Random isotopes in a harmonic square brush: the zero-point energy

Atoms of mass 1 on the infinite square brush (a square lattice of A sites, each with one B site hanging from it) have one displacement x each. An A site (1/2 of all) has 4 square bonds and 1 pendant bond, and a B site has 1 pendant bond. A bond costs ½K(x_i − x_j)², with K = 1 (square) and 2 (pendant). Independently, with probability 1/3, each A atom has its mass multiplied by 1/2.
Bound the quantum ground-state energy per atom, e, with ħ = 1.

Bounds and ranges, including those in percent, are rounded outwards (lower ends down, upper ends up). Gaps and other percentages come from the printed bounds.

Let ξ = 1 or 2 be the factor on an A atom's inverse mass, so that ξ_k = ⟨ξᵏ⟩ = 4/3, 2, 10/3, 6. With D the force-constant matrix in mass-weighted coordinates, e = ½ tr √D per atom. This is 0.906592 to 0.906629 if every ξ = 1, and 1.149969 to 1.150034 if every ξ = 2. It is jointly concave in the ξ's and, as a trace norm, jointly convex in their square roots. By Jensen's inequality, the uniform crystal with ξ = 4/3 gives e ≤ 0.99718, and that with ξ = 1.295 ≤ ⟨√ξ⟩² gives e ≥ 0.98732. With Φ the force constants, D has the spectrum of D′ = √Φ M⁻¹ √Φ, which is linear in the ξ's. Raising one ξ lowers D′^(−1/2), and with it the slope of e in any other, so e is also concave in the probability. Two pure domains thus give e ≥ 2/3 × 0.906592 + 1/3 × 1.149969 ≥ 0.98771.

At most μ₀ = 1 mode per atom can have ω > 0. The moments μ_k = tr Dᵏ per atom are sums over closed walks on the atoms. Staying has the weight 6/m on A and 2/m on B, and stepping along a bond −K/m. Using one A atom j times brings a factor ξ_j:
μ₁ = 1 + 3ξ₁ = 5
μ₂ = 2 + 4ξ₁ + 18ξ₂ + 2ξ₁² = 422/9
μ₃ = 4 + 12ξ₁ + 36ξ₂ + 108ξ₃ + 36ξ₁ξ₂ = 548
μ₄ = 8 + 32ξ₁ + 112ξ₂ + 288ξ₃ + 32ξ₁ξ₂ + 648ξ₄ + 288ξ₁ξ₃ + 146ξ₂² + 12ξ₁²ξ₂ + 4ξ₁⁴ = 577312/81

Now 2e sums ω over the modes, and μ_k sums ω²ᵏ. By Hölder's inequality, e ≤ ½√(μ₀μ₁) ≤ 1.1181 and e ≥ ½√(μ₁³/μ₂) ≥ 0.8163. Polynomials that are nonnegative for ω ≥ 0 and have no odd power beyond ω, summed over the modes, do better:
(ω − 1.5)²(ω − 3.5)²(ω² + 10ω + 30.25) = ω⁶ − 34.25ω⁴ + 576.4375ω² − 1312.5ω + 833.765625 ≥ 0, so 2625e ≤ 833.765625μ₀ + 576.4375μ₁ − 34.25μ₂ + μ₃, or e ≤ 1.0126.
ω(ω − 2)²(ω − 4)²(11ω³ + 132ω² + 556ω + 864) = 11ω⁸ − 456ω⁶ + 6576ω⁴ − 47360ω² + 55296ω ≥ 0, so 110592e ≥ 47360μ₁ − 6576μ₂ + 456μ₃ − 11μ₄, or e ≥ 0.9037.

Such polynomials with n double roots need the moments up to μ_2n, and the best roots are Gauss nodes. The moments are exact, from an expansion in the fluctuations of ξ with the listed number of terms.
n | μ_2n/μ_(2n−1) | terms | e ≥ | e ≤ | gap/upper bound | seconds from n − 1 to n
2 | 13.0 | 224 | 0.9131 | 1.0122 | 9.8% | 0.002
3 | 14.5 | 1250 | 0.9570 | 0.9935 | 3.7% | 0.003
4 | 15.2 | 6400 | 0.9784 | 0.9908 | 1.3% | 0.008
5 | 15.7 | 30996 | 0.9831 | 0.9899 | 0.69% | 0.04
6 | 16.0 | 147402 | 0.9844 | 0.9892 | 0.49% | 0.2
8 | 16.5 | 3166968 | 0.98639 | 0.98838 | 0.20% | 9
The moments haven't caught up with the lower bound from uniform crystals, and 0.98771 ≤ e ≤ 0.98838.

The random mixture lies at most 0.068% above two pure domains. At other probabilities, with n = 7 or the domains for the lower bound:
probability | μ₁ | μ₂ | e ≥ | e ≤ | excess over domains
0.1 | 4.3 | 32.22 | 0.93092 (domains) | 0.93159 | at most 0.071%
0.25 | 4.75 | 41.625 | 0.96743 (domains) | 0.96824 | at most 0.084%
0.5 | 5.5 | 57.5 | 1.02828 (domains) | 1.02918 | at most 0.088%
0.75 | 6.25 | 73.625 | 1.08912 (domains) | 1.08995 | at most 0.076%
0.9 | 6.7 | 83.42 | 1.12563 (domains) | 1.12634 | at most 0.063%